Confining the equilibrium size of ³A₂″ in two electrons on three charges 3/4 (equilateral triangle)

Two electrons move in the continuum around fixed point charges: X(1), X(2) and X(3) form an equilateral triangle of side R. In atomic units Ĥ = h₁ + h₂ + 1/r₁₂ + C/R, with h = −∇²/2 − (3/4)/r_X(1) − (3/4)/r_X(2) − (3/4)/r_X(3). Here C/R is the centres' exact repulsion, so C is 3·(9/16)/1 = 1.6875. The point group is D3h, with X(1) at (0.58, 0, 0)R, X(2) at (−0.29, 0.50, 0)R and X(3) at (−0.29, −0.50, 0)R. E(R) is the lowest level in ³A₂″ (transforming like z). Where is its minimum, with the shape held fixed?

Bounds are rounded outwards (lower ones down, upper ones up), and each chord's constant term comes from its rounded slope. Gaps and the percentage come from the printed numbers, and the gaps are rounded up.

At each size, h is replaced by certified lower bounds on its levels, and 1/r₁₂ by the smaller (Q r₁₂ Q)⁻¹ on a set Q of orbital pairs. That is Bazley's lower bound on E, and it also gives a ρ below the next level. A normalized ψ of K correlated Gaussians gives the upper bound λ, with residual r = (Ĥ − λ)ψ. For a shift c that makes Ĥ + c positive, (Ĥ − E)(Ĥ − ρ)/(Ĥ + c) ≥ 0. This weighted form of Temple's inequality puts E within the gap μ(ρ + c)/(ρ − λ) of λ, for a certified μ ≥ ⟨r|(Ĥ + c)⁻¹|r⟩, rounded up far enough to cover the rounding of λ. An uncertified scan with a small basis locates the well and guides the choice of sizes. At R = 2.62, where ρ = −0.449 and c = 2.146:

K | λ | weighted gap
8 | −0.5236 | 0.00148·1.697/0.0746 ≤ 0.0337
16 | −0.52419 | 0.000254·1.697/0.07519 ≤ 0.00574
32 | −0.524285 | 2.16×10⁻⁵·1.697/0.075285 ≤ 0.000487
64 | −0.5242926 | 3.36×10⁻⁶·1.697/0.0752926 ≤ 0.0000758
128 | −0.5242935 | 8.43×10⁻⁷·1.697/0.0752935 ≤ 0.0000190

The well's lowest upper bound is U = −0.5242935, at R = 2.62. Other sizes, each with its own c, can do with fewer Gaussians where they lie well above that:

R | Bazley | ρ | K | λ | weighted gap | best lower bound L | seconds
1.5 | −0.4275 | −0.341 | 8 | −0.4241 | 0.00197·2.674/0.0831 ≤ 0.0634 | −0.4275 | 13
2.25 | −0.5207 | −0.439 | 32 | −0.518499 | 2.07×10⁻⁵·1.861/0.079499 ≤ 0.000485 | −0.518984 | 20
2.52 | −0.5260 | −0.448 | 128 | −0.5239343 | 6.93×10⁻⁷·1.733/0.0759343 ≤ 0.0000159 | −0.5239502 | 98
2.59 | −0.5264 | −0.449 | 128 | −0.5242605 | 7.00×10⁻⁷·1.71/0.0752605 ≤ 0.0000160 | −0.5242765 | 110
2.62 | −0.5264 | −0.449 | 128 | −0.5242935 | 8.43×10⁻⁷·1.697/0.0752935 ≤ 0.0000190 | −0.5243125 | 83
2.655 | −0.5262 | −0.449 | 128 | −0.5242577 | 7.92×10⁻⁷·1.686/0.0752577 ≤ 0.0000178 | −0.5242755 | 86
2.73 | −0.5262 | −0.449 | 128 | −0.5239339 | 6.80×10⁻⁷·1.683/0.0749339 ≤ 0.0000153 | −0.5239492 | 93
3.05 | −0.5216 | −0.463 | 64 | −0.5196343 | 3.36×10⁻⁶·1.574/0.0566343 ≤ 0.0000934 | −0.5197277 | 36
4.5 | −0.4814 | −0.446 | 8 | −0.4785 | 0.00134·1.429/0.0325 ≤ 0.0590 | −0.4814 | 11
9.5 | −0.3977 | −0.399 | 8 | −0.3956 | no bound | −0.3977 | 10
20 | −0.4011 | −0.402 | 32 | −0.368 | no bound | −0.4011 | 31

Scaling lengths by R turns R²Ĥ into a kinetic energy plus R times a fixed potential, so R²E is concave and lies above its chords. Between sizes a and b, R²(E − U) is therefore at least its own chord less |U|(R − a)(b − R). Give each size with L > U the reach w = R√((L − U)/|U|), rounded down. By Cauchy–Schwarz, E stays above U between two sizes whose reaches add up to more than the step between them:

R | L − U | w | w + next w, against the step
1.5 | 0.0967935 | 0.644 | 0.87 > 0.75
2.25 | 0.0053095 | 0.226 | 0.2904 > 0.27
2.52 | 0.0003433 | 0.0644 | 0.0791 > 0.07
2.59 | 0.0000170 | 0.0147 | —
2.62 | −0.0000190 | no reach | —
2.655 | 0.0000180 | 0.0155 | 0.0854 > 0.075
2.73 | 0.0003443 | 0.0699 | 0.3539 > 0.32
3.05 | 0.0045658 | 0.284 | 1.564 > 1.45
4.5 | 0.0428935 | 1.28 | 5.94 > 5
9.5 | 0.1265935 | 4.66 | 14.35 > 10.5
20 | 0.1231935 | 9.69 | —

For small R, uniting the centres and dropping the electrons' repulsion (1s 2s, charge 9/4) gives E ≥ −3.1640625 + 1.6875/R, which is at least −0.36 up to R = 0.6. Its reach there is 0.335, and 0.979 > 0.9 joins it to R = 1.5. Over R ≤ 20, then, E is lowest between R = 2.59 and 2.655 (±1.2%), which proves a local minimum. The chords there, rounded down to R²E ≥ 3.5789701 − 2.7397179R and 3.6276466 − 2.7582967R, keep E above −0.524317 and −0.524321, so that minimum is in [−0.524321, −0.5242935]. Reaching R = 9.5 from there costs at least 0.1265935. The minimum is at least 0.038179 above separated centres with one 1s electron on a charge 3/4 and one 1s electron on another charge 3/4 (−9/32 − 9/32 = −0.5625). Bazley's bounds alone first exceed U at R = 2.25 and 3.05, going outwards.